Hydrogen in a lens-shaped cavity and an electric field

Hard paraboloids keep an electron to r + z < 4 and r − z < 8, with H = −½∇² − 1/r − 0.05z, in atomic units. Enclose E, the lowest level with L_z = 1, in the 3D continuum.

Bounds are rounded outwards (lower ones down, upper ones up), as are the least and greatest ratios before they are added. Gaps come from the printed numbers.

The cavity runs from z = −4 to 2, so the free atom gives E ≥ −0.125 − 0.1.

With ξ = r + z, η = r − z and ψ = (x + iy) f(ξ)g(η), r(H − ε)ψ/ψ = α(ξ) + β(η) − 1, where
  αf = −ξf″ − 2f′ + (−0.0125ξ² − ½εξ)f,
  βg = −ηg″ − 2g′ + (0.0125η² − ½εη)g.
For positive f and g that vanish at the wall, min α + min β ≥ 1 proves E ≥ ε, and max α + max β ≤ 1 proves E ≤ ε, since (H − ε)ψ/ψ then has one sign (Barta). Put ξ = 4t in f and η = 8t in g, with derivatives in t from now on. When a quotient's numerator and denominator are expanded in t^j(1 − t)^(n − j), it is a weighted mean of the ratios of their coefficients.

At ε = 0.21:
  αf = −0.25t f″ − 0.5f′ − (0.42t + 0.2t²)f, and a finite α needs f″(1) = −2f′(1),
  f = (1 − t)(20 − 9t − 2t² + t³) = 20 − 29t + 7t² + 3t³ − t⁴,
  α = (14.5 − 4.4t − 5.22t² + 2.64t³ − 0.02t⁴ − 0.2t⁵)/(20 − 9t − 2t² + t³),
  with ratios 14.5/20 ≈ 0.7250, 68.1/91 ≈ 0.7484, 122.18/162 ≈ 0.7542, 105.58/141 ≈ 0.7488, 44.5/60 ≈ 0.7417, 7.3/10 ≈ 0.7300.
  βg = −0.125t g″ − 0.25g′ − (0.84t − 0.8t²)g, and a finite β needs g″(1) = −2g′(1),
  g = (1 − t)(8 − t − 7t² + 5t³ − t⁴) = 8 − 9t − 6t² + 12t³ − 6t⁴ + t⁵,
  β = (2.25 + 0.03t − 4.01t² + 8.83t³ − 9.8t⁴ + 4.84t⁵ − 0.8t⁶)/(8 − t − 7t² + 5t³ − t⁴),
  with ratios 2.25/8 ≈ 0.2813, 13.53/47 ≈ 0.2879, 29.89/108 ≈ 0.2768, 38.09/127 ≈ 0.2999, 26.68/82 ≈ 0.3254, 9.34/28 ≈ 0.3336, 1.34/4 ≈ 0.3350.
Since 0.725 + 0.276 > 1, E ≥ 0.21.

At ε = 0.24:
  αf = −0.25t f″ − 0.5f′ − (0.48t + 0.2t²)f,
  f = (1 − t)(18 − 8t − 2t² + t³) = 18 − 26t + 6t² + 3t³ − t⁴,
  α = (13 − 4.64t − 4.76t² + 2.56t³ − 0.08t⁴ − 0.2t⁵)/(18 − 8t − 2t² + t³),
  with ratios 13/18 ≈ 0.72222, 60.36/82 ≈ 0.73610, 106.68/146 ≈ 0.73068, 90.44/127 ≈ 0.71213, 37.2/54 ≈ 0.68889, 5.88/9 ≈ 0.65333.
  βg = −0.125t g″ − 0.25g′ − (0.96t − 0.8t²)g,
  g = (1 − t)(21 − 22t² + 15t³ − 3t⁴) = 21 − 21t − 22t² + 37t³ − 18t⁴ + 3t⁵,
  β = (5.25 + 1.59t − 16.95t² + 32.37t³ − 32t⁴ + 14.88t⁵ − 2.4t⁶)/(21 − 22t² + 15t³ − 3t⁴),
  with ratios 5.25/21 ≈ 0.25000, 33.09/126 ≈ 0.26262, 69.75/293 ≈ 0.23805, 85.47/347 ≈ 0.24631, 58.06/225 ≈ 0.25804, 19.64/77 ≈ 0.25506, 2.74/11 ≈ 0.24909.
Since 0.7361 + 0.2627 < 1, E ≤ 0.24.

Polynomials fitted to flatten α and β do better, and are checked exactly. Numerical solutions guide the fits and each ε. The ranges are taken at ε ≈ E, and gaps are relative to the rise 0.352 above the free level. Degree 2 gave no enclosure.
degree | range of α | range of β | lower | upper | relative gap | seconds
3 | 0.063 | 0.22 | 0.18 | 0.48 | 0.85 | 0.2
4 | 0.0074 | 0.057 | 0.212 | 0.244 | 0.091 | 0.1
6 | 6.5e-5 | 0.0020 | 0.22685 | 0.22785 | 0.0028 | 0.1
8 | 3.6e-7 | 1.9e-5 | 0.2273313 | 0.2273408 | 2.7e-5 | 0.2
11 | 6.2e-11 | 3.3e-8 | 0.227335999 | 0.227336016 | 4.8e-8 | 0.2
α and β approach the separation constants 0.7313 and 0.2687 (uncertified).

Varying the coefficient of z:
coefficient of z | lower | upper
0.05 | 0.12480 | 0.12481
0 | 0.17920 | 0.17921
−0.05 | 0.22733 | 0.22734
−0.1 | 0.26925 | 0.26926
E is concave in that coefficient, so at −0.05 the chords give −0.97 ≤ ⟨z⟩ ≤ −0.83.